Ground state of 29 particles with the image-screened repulsion 1/r − 1/√(r² + 1) in a 2D harmonic trap

29 identical classical particles move in 2 dimensions, each with the energy U = ρ²/2 at distance ρ from the centre. Each of the 406 pairs adds v = 1/r − 1/√(r² + 1), with r the straight-line distance. Enclose the lowest energy E₀ over all configurations.

Bounds are rounded outwards (lower ones down, upper ones up). Gaps come from the printed bounds.

The tangent in r² at r = 2.02 gives v ≥ 0.12074 − 0.016998r² (rounded outwards). As Σ_pairs r² ≤ 29 Σρ², each particle is left with U − 0.492942ρ² ≥ 0, and E₀ ≥ 49.0. A regular 29-gon at ρ = 2.02 has the distances 0.437, 0.868, 1.29, 1.696, 2.083, 2.445, 2.778, 3.079, 3.344, 3.569, 3.753, 3.893, 3.987, 4.034. Unrounded, they give v = 1.373, 0.3964, 0.1625, 0.08167, 0.04730, 0.03044, 0.02127, 0.01588, 0.01254, 0.01039, 0.008983, 0.008079, 0.007537, 0.007282, with U = 2.0402, so E₀ ≤ 122.5.

The best of 600 numerical descents (one mirror line), with its particles grouped by ρ, and with distances and energies from the unrounded positions:
particles | ρ | azimuths φ (°) | nearest r | ΣU | Σv within
5 | 0.59 to 0.68 | 46 116 187 261 332 | 0.735 | 0.982 | 3.748
10 | 1.31 to 1.48 | 9 45 81 116 152 188 224 260 296 333 | 0.81 to 0.88 | 9.586 | 5.692
14 | 2.18 to 2.3 | 0 26 52 77 102 131 156 181 207 233 258 284 309 335 | 0.86 to 0.96 | 34.549 | 5.694
Pairs between rows add 9.055 (1 with 2), 3.211 (1 with 3), 11.737 (2 with 3). The total, verified and rounded up, gives E₀ ≤ 84.26.

Let K(x, x′) = Σ_m K_m(ρ, ρ′) cos m(φ − φ′). If each K_m is a positive semidefinite form in a few functions of ρ, then Σ_ij K, with i = j included, is a sum of squares. Subtracting it and sharing the one-body terms among the pairs gives E₀ ≥ 406 min [v − 2K(x, x′) + W(x) + W(x′)] with W = [U − K(x, x)]/28. With functions adapted to the trial configuration above, a semidefinite program picks K at sampled positions, and the minimum is then bounded rigorously on small cells, and far out by the growth of U. Its dual, the relaxed optimum, is a pair distribution that no configuration need have. The table gives its (uncertified) particle count and mean ρ in zones cut midway between the rows above. Gaps are relative to 29a|v′(a)| = 24.4, with a = 0.859 the median nearest distance.
functions for m = 0, 1, … | relaxed optimum | lower bound | gap | seconds
4 2 2 1 1 | 4.42 at 0.52, 17.73 at 1.47, 6.85 at 2.17 | 69.7 | 60% | 6.4
5 3 3 2 2 2 1 1 | 7.66 at 0.76, 3.59 at 1.24, 17.75 at 2.02 | 78.21 | 25% | 8.1
7 5 4 4 3 3 3 2 2 1 1 1 | 4.29 at 0.6, 10.56 at 1.32, 14.15 at 2.17 | 82.93 | 5.5% | 8.3
9 7 7 6 6 5 5 4 4 3 3 2 2 2 1 1 1 1 | 5.8 at 0.67, 9.6 at 1.43, 13.6 at 2.23 | 84.03 | 0.94% | 19
11 9 9 8 8 8 7 7 6 6 5 5 4 4 4 3 3 3 2 2 2 1 1 1 | 4.97 at 0.62, 10.18 at 1.39, 13.85 at 2.22 | 84.11 | 0.61% | 46

A harmonic costs nothing on a thin ring where its own sum vanishes. On the trial's largest row, the unrounded angles give Σ_ij cos m(φ − φ′) = 0.01, 0.01, 0.01, 0.06, 0.04, 0.01, 0.01, 0.01, 0.13, 0.33, 0.06, 0.27, 1.55, 188.51 for m = 1 to 14. Of the best kernel's gap of 0.15 (with shares from unrounded values), 18% is the trial's Σ_ij K, led by m = 0 (8%) and m = 10 (4%). Passing from sampled positions to whole cells loses 56%, and the rest is pairs above the minimum.

The number n of particles with ρ < 1.8125 is 15 in the trial and 15.15 in the best kernel's relaxed optimum. Once n is fixed, pairs with two, one or no particles there can have separate minima. For n = 15 a new kernel gives 105 × 0.207 + 210 × 0.20723 + 91 × 0.2075 ≥ 84.13. One more kernel is made for n = 0 to 14 together and one for n = 16 to 29 together (181 s in all), and each n takes the best bound from any kernel, the earlier ones included:
n | E, at least
0 to 11 | 84.29
12 | 84.24
13 | 84.20
14 | 84.15
15 | 84.13
16 | 84.14
17 | 84.16
18 | 84.17
19 | 84.19
20 | 84.21
21 | 84.23
22 | 84.25
23 to 29 | 84.27
Bounds above 84.26 rule out all but n = 12 to 22 for a ground state. In all, 84.13 ≤ E₀ ≤ 84.26, a gap of 0.53% against the tangent's 145%.